Consistent marginals for a spin-½ chain with XXZ, YYX, ZX and X terms

Each site n ∈ ℤ has a spin ½, with Pauli matrices Xₙ, Yₙ, Zₙ, and

H = Σₙ [−XₙXₙ₊₁Zₙ₊₂ + 0.75 YₙYₙ₊₁Xₙ₊₂ − 0.75 ZₙXₙ₊₁ − 1.5 Xₙ].

Bound the ground-state energy per site, e, by requiring a cluster's density matrix to look translation invariant.

Gaps and percentages come from the printed, rounded numbers, unless stated otherwise.

On sites 1, 2, 3, sharing each term equally among its copies gives

K = −X₁X₂Z₃ + (3/4) Y₁Y₂X₃ − (3/8) (Z₁X₂ + Z₂X₃) − (1/2) (X₁ + X₂ + X₃),

whose translates add up to H. The lowest of the 8 levels of K is −2.3845. So e ≥ −2.385 (bounds are verified and rounded outwards). Averaged over translations, the true state has the same reduced density matrix (marginal) on sites 1, 2 and on 2, 3, and minimizing ⟨K⟩ under that condition raises the bound to −2.034. To see what matters, each row below requires one more operator to have the same mean on all its copies in the cluster. Each was picked for its gain and simplicity, from up to 13 tried at that step.

operator | copies' means in the previous optimal density matrix | e ≥ | part of the full gain so far | lost if only this row is dropped (from unrounded values)
XₙZₙ₊₁ | −0.004, 0.78 | −2.21401 | 49% | 7%
YₙYₙ₊₁ | −0.34, 0.34 | −2.101 | 81% | 29%
Xₙ | 0.87, 0.76, 0.51 | −2.052 | 95% | 16%
Zₙ | 0.37, 0.50, 0.47 | −2.039 | 99% | 4%

The multipliers of these conditions add terms that cancel between translates. Rounded, they give the certificate

K′ = −X₁X₂Z₃ + 0.75 Y₁Y₂X₃ − 0.375 Z₁X₂ − 0.375 Z₂X₃ − 0.7 X₁ + 0.1 X₂ − 0.9 X₃ − 0.4 X₁Z₂ + 0.4 X₂Z₃ − 0.4 Y₁Y₂ + 0.4 Y₂Y₃ − 0.2 Z₁ + 0.4 Z₂ − 0.2 Z₃.

The lowest of the 8 levels of K′ is −2.0487. So e ≥ −2.049. The last row's −2.039 uses the multipliers before rounding, and the full −2.034 uses all the conditions, in separate certificates.

Matrix-product states of bond dimension χ give e ≤ −2.0096 (χ = 2), −2.01715 (χ = 4) and −2.01728 (χ = 8 to 32). The best product state found has −2.00133, so the correlation energy is about 0.01595. The table's three lower bounds impose no condition, equal means for the terms of H, and equal marginals. The gap from the third to −2.01728 is given relative to the correlation energy.

cluster | states | no condition | terms of H | marginals | gap | time
1, 2, 3 | 8 | −2.385 | −2.318 | −2.034 | 105% | 0.01 s
1…4 | 16 | −2.241 | −2.064 | −2.034 | 105% | 0.02 s
1…5 | 32 | −2.138 | −2.035 | −2.0189 | 10% | 0.03 s
1…6 | 64 | −2.102 | −2.0259 | −2.01763 | 2.2% | 0.1 s
1…7 | 128 | −2.084 | −2.0227 | −2.01753 | 1.6% | 3 s

Hence −2.01753 ≤ e ≤ −2.01728. The lower bound comes from the marginals on sites 1…7, by a separate certificate that is not printed. On sites 1…7, operators outside H close 95% of the gap left at −2.0227.

uncertified mean | optimum on 3 spins | on 7 | trial state
XₙXₙ₊₁Zₙ₊₂ | 0.412 | 0.379 | 0.379
YₙYₙ₊₁Xₙ₊₂ | −0.040 | −0.035 | −0.035
ZₙXₙ₊₁ | 0.392 | 0.400 | 0.400
Xₙ | 0.865 | 0.874 | 0.875
XₙZₙ₊₁ | 0.393 | 0.401 | 0.401
YₙYₙ₊₁ | −0.047 | −0.032 | −0.032
Zₙ | 0.469 | 0.470 | 0.470

The optimum has entropy 0.07 bits on sites 1, 2, 3 but 0.13 on 1, 2, a drop that no translation-invariant state can have. On 1…7 the drop is 0.035 bits.

With coefficient g on O = Xₙ, equal marginals within sites 1…6 and freshly optimized trial states with χ ≤ 16 give:

g | e ≥ | e ≤ | product state | gap | ⟨O⟩ at the optimum | in the trial state
−0.375 | −1.168 | −1.116 | −1.045 | 73% | 0.221 | 0.316
−0.75 | −1.37915 | −1.37826 | −1.35468 | 3.8% | 0.823 | 0.825
−1.5 | −2.01763 | −2.01728 | −2.00133 | 2.2% | 0.874 | 0.875
−2.25 | −2.68603 | −2.68585 | −2.67381 | 1.5% | 0.906 | 0.906
−3 | −3.374202 | −3.374114 | −3.364275 | 0.89% | 0.928 | 0.928